Counting the levels of a harmonic trap with a Gaussian dimple

In the continuum in three dimensions, H = −½∇² + V(r) (ħ = 1, unit mass), with V(r) = r²/2 − 5e^(−2r²). For E = 10, 8 and 5, limit the number N(ℓ) of levels below E with angular momentum ℓ, and the total Σ(2ℓ + 1)N(ℓ).

Limits and their constants are rounded outwards to the digits shown (lower ones down, upper ones up), before being turned into whole counts; bounds on q may have an extra margin. The tables' limits and the percentages come from the printed numbers.

In t = ln r, N(ℓ) counts the levels of −d²/dt² − q below −λ², where λ = ℓ + ½ and q = r²(E − V)/0.5. At E = 10, q = 20r² − r⁴ + 10r²e^(−2r²), which peaks at r ≈ 3.2 and vanishes at 4.47. As q ≤ 100.01 ≤ 10.5², only ℓ ≤ 9 can count (Hardy). Each nodal interval needs its own share of ∫q₊^p dt, where q₊ = max(q, 0) (Bargmann for p = 1, otherwise Glaser–Martin–Grosse–Thirring):
∫q₊ dt ≈ 102.50, times 1/2, gives N ≤ 51.26/λ
∫q₊² dt ≈ 6717.3, times 3/16, gives N ≤ 1260/λ³
∫q₊⁴ dt ≈ 4.5761×10⁷, times 945/8192, gives N ≤ 5279000/λ⁷
∫√q₊ dt ≈ 16.361, times 2/π, gives N ≤ 10.42, as V is monotonic (Calogero–Cohn)
Solvable wells in t, with y ∝ r^b, give both limits. Morse's c + A(2y − y²) has ⌈(√A − √(λ² − c))/|b| − ½⌉ levels. A negative count means none. Interval arithmetic proves:
(a) Aimed at ℓ = 6, y = (r/3.2)² allows q ≥ −11.24 + 110(2y − y²), so N ≥ ⌈4.744 − √(λ² + 11.24)/2⌉.
(b) Aimed at ℓ = 0, y = (r/3)² allows q ≥ −0.1 + 92(2y − y²), so N ≥ ⌈4.29583 − √(λ² + 0.1)/2⌉.
(c) Aimed at ℓ = 6, y = (r/3.2)² allows q ≤ 2.19 + 99(2y − y²), so N ≤ ⌈4.475 − √(λ² − 2.19)/2⌉ for λ² > 2.19.
(d) Aimed at ℓ = 0, y = (r/3.2)^(3/2) allows q ≤ 0.07 + 100(2y − y²), so N ≤ ⌈37/6 − 2√(λ² − 0.07)/3⌉.
The table has the three integral limits that depend on λ, which are to be rounded down, and the lettered ones, which are to be rounded up. Then come the range that all the limits prove, Calogero and Cohn's included, and the true N from a validated node count.
ℓ | p=1 | p=2 | p=4 | (a) | (b) | (c) | (d) | proved | N
0 | 102.6 | 10100 | 676000000 | 3.04 | 4.00002 | none | 5.89 | 5–6 | 5
1 | 34.2 | 374 | 309000 | 2.90 | 3.52 | 4.36 | 5.19 | 4–5 | 4
2 | 20.6 | 80.7 | 8650 | 2.65 | 3.03 | 3.47 | 4.51 | 4 | 4
3 | 14.7 | 29.4 | 821 | 2.32 | 2.53 | 2.89 | 3.85 | 3 | 3
4 | 11.4 | 13.9 | 142 | 1.93 | 2.04 | 2.36 | 3.18 | 3 | 3
5 | 9.32 | 7.58 | 34.7 | 1.52 | 1.54 | 1.83 | 2.51 | 2 | 2
6 | 7.89 | 4.59 | 10.8 | 1.08 | 1.04 | 1.32 | 1.84 | 2 | 2
7 | 6.84 | 2.99 | 3.96 | 0.63 | 0.54 | 0.80 | 1.17 | 1 | 1
8 | 6.04 | 2.06 | 1.65 | 0.17 | 0.04 | 0.29 | 0.51 | 1 | 1
9 | 5.40 | 1.47 | 0.76 | −0.30 | −0.46 | −0.21 | −0.16 | 0 | 0
The total, 165, is bracketed by 5 + 12 + 20 + 21 + 27 + 22 + 26 + 15 + 17 = 165 and 6 + 15 + 20 + 21 + 27 + 22 + 26 + 15 + 17 = 169. For ℓ ≤ 9, Bargmann alone allows 978, and all the integrals 426. Numerically, as λ rises from ½, N drops at λ ≈ 1.37, 3.17, 5.03, 7.00 and 9.00. These have Σλ ≈ 25.57 and Σλ³ ≈ 1234, which are 50% and 98% of their Lieb–Thirring limits, 51.26 and 1260.

At E = 8, q = 16r² − r⁴ + 10r²e^(−2r²), which peaks at r ≈ 2.8 and vanishes at 4.00. As q ≤ 64.01 ≤ 8.5², only ℓ ≤ 7 can count. The integrals are about 66.500, 2771.3, 7692200 and 13.285, so N ≤ 33.26/λ, 519.7/λ³, 887400/λ⁷ and 8.46.
(a) Aimed at ℓ = 0, y = (r/2.8)² allows q ≥ 62(2y − y²), so N ≥ ⌈3.437 − λ/2⌉.
(b) Aimed at ℓ = 5, y = (r/2.9)² allows q ≤ 3.2 + 62(2y − y²), so N ≤ ⌈3.438 − √(λ² − 3.2)/2⌉ for λ² > 3.2.
(c) Aimed at ℓ = 0, y = (r/2.8)^(3/2) allows q ≤ 0.04 + 64(2y − y²), so N ≤ ⌈29/6 − 2√(λ² − 0.04)/3⌉.
ℓ | p=1 | p=2 | p=4 | (a) | (b) | (c) | proved | N
0 | 66.6 | 4160 | 114000000 | 3.18 | none | 4.53 | 4–5 | 4
1 | 22.2 | 154 | 52000 | 2.68 | none | 3.85 | 3–4 | 3
2 | 13.4 | 33.3 | 1460 | 2.18 | 2.57 | 3.18 | 3 | 3
3 | 9.51 | 12.2 | 138 | 1.68 | 1.94 | 2.51 | 2 | 2
4 | 7.40 | 5.71 | 23.8 | 1.18 | 1.38 | 1.84 | 2 | 2
5 | 6.05 | 3.13 | 5.83 | 0.68 | 0.84 | 1.17 | 1 | 1
6 | 5.12 | 1.90 | 1.82 | 0.18 | 0.32 | 0.51 | 1 | 1
7 | 4.44 | 1.24 | 0.67 | −0.32 | −0.20 | −0.16 | 0 | 0
The total, 84, is bracketed by 4 + 9 + 15 + 14 + 18 + 11 + 13 = 84 and 5 + 12 + 15 + 14 + 18 + 11 + 13 = 88.

At E = 5, q = 10r² − r⁴ + 10r²e^(−2r²), which peaks at r ≈ 2.2 and vanishes at 3.16. As q ≤ 25.01 ≤ 5.5², only ℓ ≤ 4 can count. The integrals are about 27.500, 442.29, 183250 and 8.7277, so N ≤ 13.76/λ, 82.93/λ³, 21140/λ⁷ and 5.56.
(a) Aimed at ℓ = 0, y = (r/2.2)² allows q ≥ 24(2y − y²), so N ≥ ⌈1.949 − λ/2⌉.
(b) Aimed at ℓ = 3, y = (r/2.3)² allows q ≤ 2.56 + 23(2y − y²), so N ≤ ⌈1.898 − √(λ² − 2.56)/2⌉ for λ² > 2.56.
(c) Aimed at ℓ = 0, y = (r/2.2)^(3/2) allows q ≤ 0.04 + 25(2y − y²), so N ≤ ⌈17/6 − 2√(λ² − 0.04)/3⌉.
ℓ | p=1 | p=2 | p=4 | (a) | (b) | (c) | proved | N
0 | 27.6 | 664 | 2710000 | 1.69 | none | 2.53 | 2–3 | 3
1 | 9.18 | 24.6 | 1240 | 1.19 | none | 1.85 | 2 | 2
2 | 5.51 | 5.31 | 34.7 | 0.69 | 0.94 | 1.18 | 1 | 1
3 | 3.94 | 1.94 | 3.29 | 0.19 | 0.35 | 0.51 | 1 | 1
4 | 3.06 | 0.92 | 0.57 | −0.31 | −0.20 | −0.16 | 0 | 0
The total, 21, is bracketed by 2 + 6 + 5 + 7 = 20 and 3 + 6 + 5 + 7 = 21.

Where the rounded working above lands on a short decimal, the bound is taken one unit further out, to allow for the digits not shown.